Tsirelson's bound for a Bell operator with 4 + 3 observables

Hermitian operators Aᵢ on one system and Bⱼ on another all square to 1. Let E₀ be the least mean of H over all such operators and all states. Does the bound for numbers ±1 still hold?
  (a) H = A₁(B₁ + 2B₂ + 3B₃) + A₂(2B₁ + B₃) + A₃(2B₁ + B₃) + A₄(2B₂ − 2B₃)
  (b) H = A₁(B₁ + B₂ + B₃) + A₂(B₁ − B₃) + A₃(2B₁ + B₃) + A₄(2B₂ − 2B₃)
  (c) H = A₁(B₁ + B₂ + B₃) + A₂(B₁ + B₃) + A₃(B₁ + B₃) + A₄(B₂ − B₃)
  (d) H = A₁(2B₁ + 2B₂ + B₃) + A₂(B₁ + B₃) + A₃(B₁ − 2B₃) + A₄(2B₂ − B₃)

Bounds are rounded outwards (lower ones down, upper ones up). Percentages come from the rounded numbers as printed.

(a) Write H = Σ AᵢCᵢ. With numbers ±1, the best A's give −Σ|Cᵢ|, and B₁ = 1 loses nothing. The signs of the B's give Σ|Cᵢ| = 12 for +++, 6 for ++−, 12 for +−+, 6 for +−−. So classically H ≥ −12.

For operators, with braces for anticommutators,
  C₁² = 14 + 2{B₁, B₂} + 3{B₁, B₃} + 6{B₂, B₃}
  C₂² = 5 + 2{B₁, B₃}
  C₃² = 5 + 2{B₁, B₃}
  C₄² = 8 − 4{B₂, B₃}
Weights are chosen roughly in proportion to 1/√⟨Cᵢ²⟩ at a numerical minimum of ⟨H⟩. The anticommutators cancel or fit into squares: W = 2C₁² + 3C₂² + 3C₃² + 4C₄² = 90 + 4{B₁, B₂} + 18{B₁, B₃} − 4{B₂, B₃} = 127 − [(−4B₁ + B₂ + 4B₃)² + 2(B₁ − B₃)²] ≤ 127. As ⟨AᵢCᵢ⟩² ≤ ⟨Cᵢ²⟩, Cauchy–Schwarz gives ⟨H⟩² ≤ (1/2 + 1/3 + 1/3 + 1/4)·127 = 2159/12, and E₀ ≥ −13.4134.

In a singlet, spin components along unit vectors a and b have the mean product −a·b, so an Aᵢ along Cᵢ gives minus its length. With Pauli matrices Z and X, take B₁ = Z, B₂ = (1/2)Z + (√3/2)X, B₃ = Z. Then
  C₁ = 5Z + √3 X, of length 2√7
  C₂ = 3Z, of length 3
  C₃ = 3Z, of length 3
  C₄ = −Z + √3 X, of length 2
and ⟨H⟩ = −8 − 2√7 ≤ −13.2915, which breaks the classical bound.

Hence −13.4134 ≤ E₀ ≤ −13.2915, a gap of 9.4% of the trial state's violation of the classical bound (13.2915 − 12 = 1.2915).

(b) The signs of the B's give Σ|Cᵢ| = 6 for +++, 8 for ++−, 8 for +−+, 4 for +−−. So classically H ≥ −8.

For operators,
  C₁² = 3 + {B₁, B₂} + {B₁, B₃} + {B₂, B₃}
  C₂² = 2 − {B₁, B₃}
  C₃² = 5 + 2{B₁, B₃}
  C₄² = 8 − 4{B₂, B₃}
Then W = 4C₁² + 6C₂² + 3C₃² + 2C₄² = 55 + 4{B₁, B₂} + 4{B₁, B₃} − 4{B₂, B₃} = 67 − [4(B₁ − B₂ − B₃)²] ≤ 67. So ⟨H⟩² ≤ (1/4 + 1/6 + 1/3 + 1/2)·67 = 335/4, and E₀ ≥ −√335/2 ≥ −9.1516.

Take B₁ = Z, B₂ = (1/2)Z + (√3/2)X, B₃ = (1/2)Z − (√3/2)X. Then
  C₁ = 2Z, of length 2
  C₂ = (1/2)Z + (√3/2)X, of length 1
  C₃ = (5/2)Z − (√3/2)X, of length √7
  C₄ = 2√3 X, of length 2√3
and ⟨H⟩ = −3 − 2√3 − √7 ≤ −9.1098, which breaks the classical bound.

Hence −9.1516 ≤ E₀ ≤ −9.1098, a gap of 3.8% of the trial state's violation of the classical bound (9.1098 − 8 = 1.1098).

(c) The signs of the B's give Σ|Cᵢ| = 7 for +++, 3 for ++−, 7 for +−+, 1 for +−−. So classically H ≥ −7.

For operators,
  C₁² = 3 + {B₁, B₂} + {B₁, B₃} + {B₂, B₃}
  C₂² = 2 + {B₁, B₃}
  C₃² = 2 + {B₁, B₃}
  C₄² = 2 − {B₂, B₃}
Then W = 3C₁² + 4C₂² + 4C₃² + 6C₄² = 37 + 3{B₁, B₂} + 11{B₁, B₃} − 3{B₂, B₃} = 60 − [(−3B₁ + B₂ + 3B₃)² + 2(B₁ − B₃)²] ≤ 60. So ⟨H⟩² ≤ (1/3 + 1/4 + 1/4 + 1/6)·60 = 60, and E₀ ≥ −2√15 ≥ −7.7460.

Take B₁ = Z, B₂ = (3/5)Z + (4/5)X, B₃ = (12/13)Z − (5/13)X. Then
  C₁ = (164/65)Z + (27/65)X, of length √1105/13
  C₂ = (25/13)Z − (5/13)X, of length 5√26/13
  C₃ = (25/13)Z − (5/13)X, of length 5√26/13
  C₄ = −(21/65)Z + (77/65)X, of length 7√130/65
and ⟨H⟩ ≤ −7.7072, which breaks the classical bound.

Hence −7.7460 ≤ E₀ ≤ −7.7072, a gap of 5.5% of the trial state's violation of the classical bound (7.7072 − 7 = 0.7072).

(d) The signs of the B's give Σ|Cᵢ| = 9 for +++, 9 for ++−, 7 for +−+, 5 for +−−. So classically H ≥ −9.

For operators,
  C₁² = 9 + 4{B₁, B₂} + 2{B₁, B₃} + 2{B₂, B₃}
  C₂² = 2 + {B₁, B₃}
  C₃² = 5 − 2{B₁, B₃}
  C₄² = 5 − 2{B₂, B₃}
Then W = 2C₁² + 6C₂² + 4C₃² + 3C₄² = 65 + 8{B₁, B₂} + 2{B₁, B₃} − 2{B₂, B₃} = 82 − [(−2B₁ + 2B₂ + B₃)² + 4(B₁ − B₂)²] ≤ 82. So ⟨H⟩² ≤ (1/2 + 1/6 + 1/4 + 1/3)·82 = 205/2, and E₀ ≥ −√410/2 ≥ −10.1243.

Take B₁ = Z, B₂ = (12/13)Z + (5/13)X, B₃ = −X. Then
  C₁ = (50/13)Z − (3/13)X, of length √2509/13
  C₂ = Z − X, of length √2
  C₃ = Z + 2X, of length √5
  C₄ = (24/13)Z + (23/13)X, of length √1105/13
and ⟨H⟩ ≤ −10.0603, which breaks the classical bound.

Hence −10.1243 ≤ E₀ ≤ −10.0603, a gap of 6.0% of the trial state's violation of the classical bound (10.0603 − 9 = 1.0603).